Bazley's bounds for two particles in a three-dimensional trap, with Lorentzian repulsion

Two particles in ℝ³ have H = ½(p₁² + p₂² + r₁² + r₂²) + V in oscillator units, with V = 8/(4 + r²) at distance r. E is the second level with relative angular momentum 3 (as for polarized fermions) and an unexcited centre of mass.

Bounds are rounded outwards (lower ones down, upper ones up). Gaps come from the printed numbers.

Write the state as f(r) times the free r³ exp(−r²/4). On f, H = 6 + K + V, and means ⟨…⟩ have the weight r⁸ exp(−r²/2). Here Krᵏ = k rᵏ − k(k + 7) rᵏ⁻², so Kr² = −18 + 2r² and Kr⁴ = −44r² + 4r⁴. ⟨Krᵏ⟩ = 0 gives ⟨r²⟩ = 9, ⟨r⁴⟩ = 99, ⟨r⁶⟩ = 1287, ⟨r⁸⟩ = 19305 and ⟨r¹⁰⟩ = 328185.

K has eigenfunctions f₀ = 1, f₁ = 1 − (1/9)r² and f₂ = 1 − (2/9)r² + (1/99)r⁴, at 0, 2 and 4, and ⟨f₁²⟩ = ⟨1 − (2/9)r² + (1/81)r⁴⟩ = 1 − 2 + 11/9 = 2/9 and ⟨f₂²⟩ = ⟨1 − (4/9)r² + (62/891)r⁴ − (4/891)r⁶ + (1/9801)r⁸⟩ = 1 − 4 + 62/9 − 52/9 + 65/33 = 8/99. If P projects on the first n, Schwarz's inequality gives Bazley's V ≥ P(PV⁻¹P)⁻¹P. K plus this smaller operator is an n × n matrix with all other levels untouched, so its levels are lower bounds. V⁻¹ = (4 + r²)/8 needs
⟨f₀|4 + r²|f₀⟩ = ⟨4 + r²⟩ = 4 + 9 = 13
⟨f₀|4 + r²|f₁⟩ = ⟨4 + (5/9)r² − (1/9)r⁴⟩ = 4 + 5 − 11 = −2
⟨f₁|4 + r²|f₁⟩ = ⟨4 + (1/9)r² − (14/81)r⁴ + (1/81)r⁶⟩ = 4 + 1 − 154/9 + 143/9 = 34/9
⟨f₀|4 + r²|f₂⟩ = ⟨4 + (1/9)r² − (2/11)r⁴ + (1/99)r⁶⟩ = 4 + 1 − 18 + 13 = 0
⟨f₁|4 + r²|f₂⟩ = ⟨4 − (1/3)r² − (173/891)r⁴ + (1/33)r⁶ − (1/891)r⁸⟩ = 4 − 3 − 173/9 + 39 − 65/3 = −8/9
⟨f₂|4 + r²|f₂⟩ = ⟨4 − (7/9)r² − (148/891)r⁴ + (46/891)r⁶ − (40/9801)r⁸ + (1/9801)r¹⁰⟩ = 56/33.
Normalized, V⁻¹ ≈ [[1.625, −0.5303, 0], [−0.5303, 2.125, −0.8292], [0, −0.8292, 2.625]], which is inverted before rounding.
For n = 2, inverting and adding K gives [[0.670, 0.167], [0.167, 2.512]], with second eigenvalue 1.591 + √(0.921² + 0.167²) ≈ 2.527 < 4, so E − 6 ≥ 2.527.
For n = 3, inverting and adding K gives [[0.678, 0.193, 0.061], [0.193, 2.592, 0.187], [0.061, 0.187, 4.440]], with second eigenvalue 2.591 < 6, so E − 6 ≥ 2.591.

Rayleigh–Ritz in the same functions gives upper bounds. Here are the bounds on E − 6, with gaps relative to V's shift of this level, about 0.602.
n | lower | upper | gap
2 | 2.527 | 2.635 | 18%
3 | 2.591 | 2.604 | 2.2%
4 | 2.5996 | 2.6021 | 0.42%
8 | 2.601828 | 2.601849 | 0.0035%
16 | 2.601847635 | 2.601847662 | 4.5×10⁻⁶%
32 | 2.60184766081 | 2.60184766082 | 1.7×10⁻⁹%
Altogether 8.60184766081 ≤ E ≤ 8.60184766082.